Casimir bounds for spins 1 on a triangulated polyhedron with 16 vertices

All 16 sites have spin s = 1. H = Σ J Sᵢ·Sⱼ over 42 bonds:
J = 1 on the path 1–2–…–16, 1–4, 1–5, 1–6, 2–4, 2–6, 3–6, 3–14, 3–15, 4–8, 4–14, 5–7, 5–8, 6–15, 7–9, 7–11, 7–15, 8–13, 8–14, 9–11, 9–13, 10–12, 10–13, 11–15, 11–16, 12–16, 13–16, 14–16
Bound E₀, the lowest of its 4.3×10⁷ energies, by splitting H into solvable pieces.

Bounds are rounded outwards (lower ones down, upper ones up). Gaps, the slack and its shares come from the printed numbers.

If H is a sum of pieces, E₀ is at least the sum of their lowest eigenvalues. S(A) sums the spins on the sites A, so S(A)² = Σ s(s+1) + 2Σ Sᵢ·Sⱼ. Two such spins of sizes a and b, coupled to c (written a ⊗ b → c), have S(A)·S(B) = [c(c+1) − a(a+1) − b(b+1)]/2. Images are under the 8 symmetries generated by (1 2)(3 5)(7 15)(8 14)(9 16)(10 12), (4 6)(7 8)(11 13)(14 15) and (1 10)(2 12)(3 16)(4 11)(5 9)(6 13)(7 8)(14 15).

Minimizing each bond, E₀ ≥ −42×1×(1 + 1) = −84. That would need S₄·S(1,2,3,5,8,14) = −6×2 = −12, below its minimum −7.

A star is a site with some of its neighbours. A linear program shares the couplings among stars:
  0.5 S₄·S(1,2,3,5,8,14) ≥ −0.5×1×(6 + 1) = −3.5 [4 images]
  0.5 S₇·S(5,6,8,9,11,15) ≥ −0.5×1×(6 + 1) = −3.5 [4 images]
  0.5 S₃·S(2,4,6,14,15) ≥ −0.5×1×(5 + 1) = −3; likewise S₅·S(1,4,6,7,8), S₉·S(7,8,10,11,13) and S₁₆·S(11…15)
  0.5 S₁·S(2,4,5,6) ≥ −0.5×1×(4 + 1) = −2.5; likewise S₂·S(1,3,4,6), S₁₀·S(9,11,12,13) and S₁₂·S(10,11,13,16)
Pairs in several pieces get their full J: 2×0.5 = 1 on 1–2, 1–4, 1–5, 3–4, 3–14, 4–8, 7–8, 7–15 (and pairs equivalent by symmetry). So E₀ ≥ −4×3.5 − 4×3.5 − 4×3 − 4×2.5 = −50. No weights do better: ⟨Sᵢ·Sⱼ⟩ = −1 on 1–2, 1–5, 3–4, 4–8, 7–8, 7–15; −1.5 on 1–4, 3–14 (and images) obeys all such inequalities at this energy. But it makes S(1,2,4)² = 6 + 2×(−1 − 2×1.5) = −2, below its minimum 0.

Adding triangles:
  0.25 S(1,2,4)² ≥ 0; likewise S(1,2,6)², S(10,11,12)² and S(10,12,13)²
  0.25 S(1,4,5)² ≥ 0 [8 images]
  0.25 S(3,4,14)² ≥ 0 [8 images]
  0.25 S(3,14,15)² ≥ 0; likewise S(5,7,8)², S(7,8,9)² and S(14,15,16)²
  0.25 S(4,8,14)² ≥ 0; likewise S(6,7,15)², S(7,11,15)² and S(8,13,14)²
Pairs in several pieces get their full J: 2×0.5 = 1 on 1–2, 1–4, 1–5, 3–4, 3–14, 4–8, 7–8, 7–15 (and pairs equivalent by symmetry). Subtract the squares' s(s+1) terms, 21×2 = 42. So E₀ ≥ −42. Bicliques such as S(4,6)·S(1,2,3,5) gain nothing.

Any state's mean energy bounds E₀ from above. A collinear state with 2, 5, 6, 9, 11, 12, 14 down frustrates 14 bonds and gives −28×1 + 14×1 = −14. In a coupled state Sᵢ acts as gᵢS(A) (projection theorem), with g = 1 at first. Joining A to B adds the energy K times the product S(A)·S(B), where K = Σ J gᵢgⱼ over the bonds between them:
  Align S(1,3) to 2: g = 1/2.
  Align S(4,6) to 2: g = 1/2.
  Align S(7,14) to 2: g = 1/2.
  Align S(9,12) to 2: g = 1/2.
  Align S(10,16) to 2: g = 1/2.
  Align S(11,13) to 2: g = 1/2.
  S(4,6) with S₅, 2 ⊗ 1 → 1: product (2 − 6 − 2)/2 = −3, K = 2×1×(1/2) = 1, energy −3; g scales by (6 − 3)/2 = 3/2 and −1/2.
  S(1,3) with S(4,5,6), 2 ⊗ 1 → 1: product (2 − 6 − 2)/2 = −3, K = 4×1×(1/2)×(3/4) + 1×(−1/2)×(1/2) = 1.25, energy −3.75; g scales by (6 − 3)/2 = 3/2 and −1/2.
  S(9,12) with S(10,16), 2 ⊗ 2 → 2: product (6 − 6 − 6)/2 = −3, K = 3×1×(1/2)×(1/2) = 0.75, energy −2.25; g scales by 1/2 and 1/2.
  S(1,3,4,5,6) with S₂, 1 ⊗ 1 → 0: product (0 − 2 − 2)/2 = −2, K = 2×1×(3/4) + 2×1×(−3/8) = 0.75, energy −1.5.
  S(7,14) with S₈, 2 ⊗ 1 → 1: product (2 − 6 − 2)/2 = −3, K = 2×1×(1/2) = 1, energy −3; g scales by (6 − 3)/2 = 3/2 and −1/2.
  S(7,8,14) with S₁₅, 1 ⊗ 1 → 0: product (0 − 2 − 2)/2 = −2, K = 2×1×(3/4) = 1.5, energy −3.
  S(9,10,12,16) with S(11,13), 2 ⊗ 2 → 0: product (0 − 6 − 6)/2 = −6, K = 8×1×(1/4)×(1/2) = 1, energy −6.
So E₀ ≤ −3×3 − 3.75 − 2.25 − 1.5 − 6 = −22.5, with S = 0.

method | certified E₀ | relative gap to −25.661
42 bonds | ≥ −84.000 | 227%
+ 604 stars | ≥ −50.000 | 95%
+ 28 triangles | ≥ −42.000 | 64%
+ 63 bicliques | ≥ −42.000 | 64%
+ mixtures of S(A)², S(B)², S(A)·S(B) on pairs, ≤ 6 connected sites, stars or bicliques (0.6 s) | ≥ −29.224 | 14%
SDP, ⟨O†O⟩ ≥ 0 for O linear in the spins (26 moments, <0.1 s) | ≥ −37.488 | 46%
SDP, O quadratic (1084 moments, 3 s) | ≥ −26.770 | 4.3%
collinear | ≤ −14.000 | 45%
coupled | ≤ −22.500 | 12%
matrix-product state (80 multiplets kept, S = 0, 3 s) | ≤ −25.661 | 0

Uncertified ⟨Sᵢ·Sⱼ⟩, averaged over images, in the matrix-product state (coupled state in brackets): −0.772 (−1.125) on 1–2, −0.691 (−0.469) on 1–4, −0.865 (−0.563) on 1–5, −0.464 (−1.031) on 3–4, −0.920 (0.000) on 3–14, −0.322 (0.000) on 4–8, 0.461 (−1.500) on 7–8, −1.202 (−1.500) on 7–15. The last split's slack, −25.661 + 42 = 16.339, divides among its pieces by how far their means in that state (from unrounded correlations) exceed their minima:
piece | mean | minimum | share with images
0.25 S(3,4,14)² | 0.65 | 0 | 32%
0.25 S(1,4,5)² | 0.49 | 0 | 24%
0.25 S(3,14,15)² | 0.81 | 0 | 20%
0.25 S(4,8,14)² | 0.58 | 0 | 14%
0.25 S(1,2,4)² | 0.42 | 0 | 10%